Bound states of a network with six attractive vertices and two leads

The wires are AB, AC, BI, CD, DE, EF, EH, FG, FL, HI, HJ, HK, JM, KL of length 1. Half-infinite leads start at E and K. A continuous ψ has the energy ∫ψ′² + Σαψ(vertex)², with α = −1 at E, F and H; α = −1/2 at A, D and K; α = 0 at M; α = 1 at B, G, I and L; α = 2 at C; α = 3 at J. Count the levels λ = −κ² below the continuum, and bound them.

Bounds on λ and κ are rounded outwards (lower ones down, upper ones up), and for the supersolution κ coth κℓ is rounded down and κ/sinh κℓ up. Percentages and factors come from the printed bounds, and are rounded up.

For given vertex values, named after the vertices, the least energy is approached with ψ linear on the wires and nearly constant on the leads:

3A²/2 + 3B² + 4C² + 3D²/2 + 2E² + 2F² + 2G² + 3H² + 3I² + 5J² + 3K²/2 + 3L² + M² − 2AB − 2AC − 2BI − 2CD − 2DE − 2EF − 2EH − 2FG − 2FL − 2HI − 2HJ − 2HK − 2JM − 2KL
= 2(G − F/2)² + (M − J)² + 4(J − H/4)² + (3/2)(A − 2B/3 − 2C/3)² + (7/3)(B − 2C/7 − 3I/7)² + (22/7)(C − 7D/22 − I/11)² + (13/11)(D − 11E/13 − I/13)² + (3/2)(F − 2E/3 − 2L/3)² + (33/13)(I − E/33 − 13H/33)² + (16/33)(E − 17H/8 − 11L/8)² + (1/6)(H − 6K − 17L/2)² − (9/2)(K + 19L/9)² + (679/72)L².

With one negative square, there is exactly one negative level.

Cutting every wire at its midpoint lowers all levels, and forcing ψ = 0 at a vertex's neighbours raises the lowest. Either way, each attractive vertex is left at the centre of a star, whose κ solves one equation.

vertex | cut star | pinned star
A, D | κ[2 tanh(κ/2)] = 1/2, κ ≤ 0.723 | unbound: Σ1/ℓ = 2 ≥ 1/2
E | κ[1 + 3 tanh(κ/2)] = 1, κ ≤ 0.553 | unbound: Σ1/ℓ = 3 ≥ 1
F | κ[3 tanh(κ/2)] = 1, κ ≤ 0.84 | unbound: Σ1/ℓ = 3 ≥ 1
H | κ[4 tanh(κ/2)] = 1, κ ≤ 0.723 | unbound: Σ1/ℓ = 4 ≥ 1
K | κ[1 + 2 tanh(κ/2)] = 1/2, κ ≤ 0.367 | unbound: Σ1/ℓ = 2 ≥ 1/2

So λ₁ ≥ −0.706. No pinned star binds, though the network does.

For given vertex values, the least energy plus κ²∫ψ² is a quadratic form. Its matrix Q has the diagonal α + κ×(leads) + Σκ coth κℓ and the off-diagonals −κ/sinh κℓ. At κ = 0.29, (κ coth κℓ, κ/sinh κℓ) is (1.027, 0.987) for ℓ = 1. Rounded down and applied to (35, 22, 32, 96, 119, 111, 55, 78, 33, 19, 74, 60, 19), Q gives

A: 1.554×35 − 0.987×(22 + 32) = 1.092
B: 3.054×22 − 0.987×(35 + 33) = 0.072
C: 4.054×32 − 0.987×(35 + 96) = 0.431
D: 1.554×96 − 0.987×(32 + 119) = 0.147
E: 2.371×119 − 0.987×(96 + 111 + 78) = 0.854
F: 2.081×111 − 0.987×(119 + 55 + 60) = 0.033
G: 2.027×55 − 0.987×111 = 1.928
H: 3.108×78 − 0.987×(119 + 33 + 19 + 74) = 0.609
I: 3.054×33 − 0.987×(22 + 78) = 2.082
J: 5.054×19 − 0.987×(78 + 19) = 0.287
K: 1.844×74 − 0.987×(78 + 60) = 0.25
L: 3.054×60 − 0.987×(111 + 74) = 0.645
M: 1.027×19 − 0.987×19 = 0.76

Such a positive vector with no negative row (a supersolution) makes Q positive semidefinite, so λ₁ ≥ −0.0841. In general Q has one negative pivot for each level below −κ². Take the pivots from A to M.

At κ = 0.279 they are 1.55, 2.42, 3.26, 1.25, 1.58, 1.46, 1.36, 2.10, 2.10, 4.47, 1.17, 0.085, 0.130, and at 0.278 the negative one is M's −0.031, so −0.07785 ≤ λ₁ ≤ −0.07728.

Against that upper bound, κ² of the deepest cut star overstates the binding energy by at most a factor of 9.2, and the supersolution, with κ set just above the numerical ground state's, overstates it by at most 8.9%.

With R the inverse of the zero-energy form's matrix, changing one α by −1/Rᵥᵥ makes that form singular, and a level passes through zero.

vertex | α | Rᵥᵥ | the count becomes
A | −1/2 | 732/679 | 2 for α < about −1.43
B | 1 | 0.50037 | 2 for α < about −0.999
C | 2 | 0.3082 | 2 for α < about −1.24
D | −1/2 | 36/679 | 2 for α < −697/36 ≈ −19.4
E | −1 | −1.0372 | 0 for α ≥ about −0.0359
F | −1 | −307/679 | 0 for α ≥ 372/307 ≈ 1.21
G | 1 | 0.3870 | 2 for α < about −1.58
H | −1 | −108/679 | 0 for α ≥ 571/108 ≈ 5.29
I | 1 | 0.3457 | 2 for α < about −1.89
J | 3 | 163/679 | 2 for α < −190/163 ≈ −1.17
K | −1/2 | 170/679 | 2 for α < −382/85 ≈ −4.49
L | 1 | 72/679 | 2 for α < −607/72 ≈ −8.43
M | 0 | 842/679 | 2 for α < −679/842 ≈ −0.806